Driven two-mode Jaynes–Cummings model with a Kerr term and a cross-Kerr term: bounds on ⟨b†b⟩

A doublet (σz = ±1, σ₊ = σ₋† = |↑⟩⟨↓|) couples to untruncated oscillators a and b. In units of a's quantum,
H = a†a + 0.5b†b + σz + 0.02a†²a² + 0.05a†a b†b + 0.3(abσ₊ + a†b†σ₋) + (σ₊ + σ₋).
Enclose ⟨b†b⟩ in the lowest of the states that H connects to |0,0,↓⟩ (no quanta in a, none in b).

Bounds are rounded outwards (lower ones down, upper ones up), and pivots are rounded down. Widths come from the printed numbers.

abσ₊ annihilates |0,0,↓⟩, and σ₊ and a†b†σ₋ alternately generate |0,0,↓⟩, |0,0,↑⟩, |1,1,↓⟩, |1,1,↑⟩, |2,2,↓⟩, …. In this chain d(n) = ⟨n|H|n⟩ and β(n) = ⟨n−1|H|n⟩², counting sites from 0.
|j,j,↓⟩: d(2j) = j + 0.5j − 1 + 0.02j(j−1) + 0.05j² = 0.07j² + 1.48j − 1, β(2j) = 0.09j².
|j,j,↑⟩: d(2j+1) = j + 0.5j + 1 + 0.02j(j−1) + 0.05j² = 0.07j² + 1.48j + 1, β(2j+1) = 1.
Thus d = −1, 1, 0.55, 2.55, 2.24, 4.24, 4.07, 6.07, … and β = 0, 1, 0.09, 1, 0.36, 1, 0.81, 1, ….

The lowest state is a trial state for H + εb†b, whose lowest level therefore obeys E(ε) ≤ E(0) + ε⟨b†b⟩. So E(0) is needed from above, and E(±ε) from below. The state ψ = (50, −21, 4, −1) has Σψ² = 2958 and Σdψ² = −2500 + 441 + 8.8 + 2.55 = −2047.65, and the links subtract 2(1050√1 + 84√0.09 + 4√1) ≥ 2158.4, so ⟨H⟩ ≤ (−2047.65 − 2158.4)/2958 ≤ −1.4219. Its own value of b†b, (16 + 1)/2958 ≈ 0.00575, is no bound.

For ε = 0.05, d(2j) = 0.07j² + 1.53j − 1 and d(2j+1) = 0.07j² + 1.53j + 1. For any weight q > 0, a link can lower the energy by at most qψ(n)² + (β/q)ψ(n−1)², by a completed square. So H ≥ diag R, with R(n) = d(n) − q(n) − β(n+1)/q(n+1) and q(0) = 0. The weights q(2j) = 1.6j and q(2j+1) = 3.2 give
R(2j) = 0.07j² + 1.53j − 1 − 1.6j − 0.3125 = 0.07j² − 0.07j − 1.3125,
R(2j+1) = 0.07j² + 1.53j + 1 − 3.2 − 0.05625(j+1) = 0.07j² + 1.47375j − 2.25625.
Beyond site 3, R(n) ≥ R(4) = −1.1725 ≥ x = −1.4219, so there the pivots of H − x, eliminated inwards by p(n) = d(n) − x − β(n+1)/p(n+1), are at least q(n). From q(4) = 3.2, rounding down:
p(3): 4.0219 − 0.36/3.2 → 3.9094
p(2): 2.0219 − 1/3.9094 → 1.7661
p(1): 2.4219 − 0.09/1.7661 → 2.3709
p(0): 0.4219 − 1/2.3709 → 0.0001
All are positive, so E(0.05) ≥ −1.4219.

For ε = −0.05, d(2j) = 0.07j² + 1.43j − 1 and d(2j+1) = 0.07j² + 1.43j + 1. The same q gives R(2j) = 0.07j² − 0.17j − 1.3125 and R(2j+1) = 0.07j² + 1.37375j − 2.25625. Beyond site 3, R(n) ≥ R(4) = −1.3725 ≥ x = −1.4224, and from q(4) = 3.2:
p(3): 3.9224 − 0.36/3.2 → 3.8099
p(2): 1.9224 − 1/3.8099 → 1.6599
p(1): 2.4224 − 0.09/1.6599 → 2.3681
p(0): 0.4224 − 1/2.3681 → 0.0001
So E(−0.05) ≥ −1.4224.

Hence ⟨b†b⟩ ≥ (−1.4219 + 1.4219)/0.05 = 0 (which is trivial) and ⟨b†b⟩ ≤ (−1.4219 + 1.4224)/0.05 = 0.01. With more digits in the energies, and ⟨b†b⟩ ≈ 0.00494 as the scale:
last site kept | ε | lower | upper | width/⟨b†b⟩
1 | ±0.1 | −0.09 | 0.59 | 138
1 | ±0.01 | −0.84 | 0.84 | 340
1 | ±0.001 | −8.4 | 8.4 | 3401
3 | ±0.1 | 0.00 | 0.51 | 103
3 | ±0.01 | 0.0015 | 0.0084 | 1.4
3 | ±0.001 | −0.029 | 0.039 | 14
7 | ±0.1 | 0.00463 | 0.00529 | 0.13
7 | ±0.01 | 0.004906 | 0.004971 | 0.013
7 | ±0.001 | 0.0049348 | 0.0049415 | 0.0014

The curvature −E″(0) ≈ 0.0064 adds about 0.0064|ε| to the width at small ε, while errors in the energies are divided by |ε|. From the row with last site 7 and ε = ±0.001, 0.0049348 ≤ ⟨b†b⟩ ≤ 0.0049415.